Temple and Lehmann bounds for the Debye-screened Cornell potential for strangeonium in the p wave

In the continuum in three dimensions, H = −2∇² + V(r), in GeV and GeV⁻¹, for two quarks of mass 0.5, with V(r) = −0.5e^(−0.1r)/r + 2(1 − e^(−0.1r)). Bound the lowest level E with ℓ = 1, using N-term polynomials in r times r² e^(−0.4r) or in r² times r² e^(−0.035r²) as reduced radial functions. Errors are relative to the binding energy below V(∞) = 2.

Bounds are rounded outwards (lower ones down, upper ones up), and Temple's parameter ρ is rounded down. Errors and the gap come from the printed numbers.

Temple's bound, E ≥ ⟨H⟩ − σ²/(ρ − ⟨H⟩) with σ² = ⟨H²⟩ − ⟨H⟩², follows from (H − E)(H − ρ) ≥ 0. It needs a ρ above ⟨H⟩ and no higher than the rest of this sector's spectrum. Interval arithmetic shows V + 4/r² ≥ 1.7143 + 0.02821962/sinh²(0.11r) − 1.25196522 sech²(0.11r). That Pöschl–Teller potential, a constant plus 2[α²s(s − 1)/sinh²(αr) − α²b(b + 1) sech²(αr)] with α = 0.11, s = 1.69 and b = 6.71, adds 2[−α²(b − s − 2n)²] to that constant for n nodes. It therefore has its second level at 1.7143 + 2[−(0.11·3.02)²] ≈ 1.4936, so take ρ = 1.49. For reference, node counting gives 1.12924609 < E < 1.12924610. The tables give the N-term Ritz upper bound, that state's variance and Temple bound, and Lehmann's lower bound. Brackets give errors from the middle of the node count's interval.

For u = r² e^(−0.4r), Hu/u = 3.2/r + 1.68 − 0.5e^(−0.1r)/r − 2e^(−0.1r). ⟨1/r⟩ = 1/5 = 0.2, ⟨e^(−0.1r)/r⟩ = 4096/32805 ≈ 0.124859 and ⟨e^(−0.1r)⟩ = 32768/59049 ≈ 0.554929, so ⟨H⟩ ≈ 1.14771. The square is 10.24/r² + 10.752/r + 2.8224 − 3.2e^(−0.1r)/r² − 14.48e^(−0.1r)/r − 6.72e^(−0.1r) + 0.25e^(−0.2r)/r² + 2e^(−0.2r)/r + 4e^(−0.2r), so ⟨H²⟩ ≈ 0.546133 + 2.150400 + 2.822400 − 0.119865 − 1.807959 − 3.729123 + 0.006827 + 0.163840 + 1.310720 ≈ 1.34337 and σ² ≈ 0.02613. Temple subtracts 0.02613/0.3423 ≈ 0.07634.
With u normalized and ru added, the matrices of 1, H and H² are S ≈ [[1, 6.25], [6.25, 46.875]], H ≈ [[1.14771, 7.25666], [7.25666, 58.1027]] and G ≈ [[1.34337, 8.44775], [8.44775, 73.5992]]. From the unrounded entries, Ritz's equation is λ² − 2.71277λ + 1.79534 ≈ 0. Lehmann's bound, the best Temple bound in the span, is the root below ρ of det(G − ρH − λ(H − ρS)), here λ² − 4.70147λ + 4.01571 ≈ 0.
N | Ritz | its σ² | its Temple bound | Lehmann
1 | 1.148 (2.2%) | 0.0261 | 1.071 (6.7%) | 1.071 (6.7%)
2 | 1.146 (1.9%) | 0.0348 | 1.044 (9.8%) | 1.1218 (0.86%)
3 | 1.1341 (0.56%) | 0.00694 | 1.114 (1.8%) | 1.1277 (0.18%)
4 | 1.12960 (0.041%) | 0.000577 | 1.1279 (0.15%) | 1.12849 (0.087%)
6 | 1.129346 (0.011%) | 0.000516 | 1.1279 (0.15%) | 1.12888 (0.042%)
8 | 1.12924797 (0.00022%) | 3.39×10⁻⁶ | 1.1292385 (0.00087%) | 1.1292386 (0.00086%)
At N = 8 (60 ms), the Ritz state's innermost 1% of probability carries 23% of σ², and its outermost 1% carries 42%. The node count's ρ = 1.508 would take Lehmann's bound to 1.1292399 (0.00071%).

For u = r² e^(−0.035r²), Hu/u = 2.7 − 0.0098r² − 0.5e^(−0.1r)/r − 2e^(−0.1r). ⟨r²⟩ = 250/7 ≈ 35.71429, ⟨e^(−0.1r)/r⟩ ≈ 0.1223914 and ⟨e^(−0.1r)⟩ ≈ 0.5757256, so ⟨H⟩ ≈ 1.137353. The square is 7.29 − 0.05292r² + 0.00009604r⁴ − 2.7e^(−0.1r)/r − 10.8e^(−0.1r) + 0.0098r e^(−0.1r) + 0.0392r²e^(−0.1r) + 0.25e^(−0.2r)/r² + 2e^(−0.2r)/r + 4e^(−0.2r), so ⟨H²⟩ ≈ 7.2900000 − 1.8900000 + 0.1715000 − 0.3304568 − 6.2178369 + 0.0302395 + 0.7196173 + 0.0052849 + 0.1552446 + 1.3684207 ≈ 1.302013 and σ² ≈ 0.008441. Temple subtracts 0.008441/0.3526 ≈ 0.02394.
Adding r²u gives S ≈ [[1, 35.7143], [35.7143, 1785.71]], H ≈ [[1.13735, 40.6706], [40.6706, 2257.01]] and G ≈ [[1.30201, 46.6656], [46.6656, 2948.45]]. From the unrounded entries, Ritz's equation is λ² − 2.710586λ + 1.789316 ≈ 0. Lehmann's is λ² − 2.996252λ + 2.096451 ≈ 0.
N | Ritz | its σ² | its Temple bound | Lehmann
1 | 1.1374 (0.94%) | 0.00844 | 1.113 (1.9%) | 1.113 (1.9%)
2 | 1.1374 (0.94%) | 0.00842 | 1.113 (1.9%) | 1.113 (1.9%)
3 | 1.1304 (0.13%) | 0.002484 | 1.1234 (0.67%) | 1.1246 (0.53%)
4 | 1.13011 (0.099%) | 0.00208 | 1.1243 (0.57%) | 1.1248 (0.51%)
6 | 1.12946 (0.025%) | 0.000858 | 1.1270 (0.26%) | 1.1272 (0.23%)
8 | 1.129327 (0.0093%) | 0.000470 | 1.1280 (0.14%) | 1.1281 (0.13%)
At N = 8 (1.4 s), the Ritz state's innermost 1% of probability carries 65% of σ², and its outermost 1% carries 4%.

With ρ = 1.49, the tables give at best 1.1292386 ≤ E ≤ 1.12924797, a gap of 0.0011%.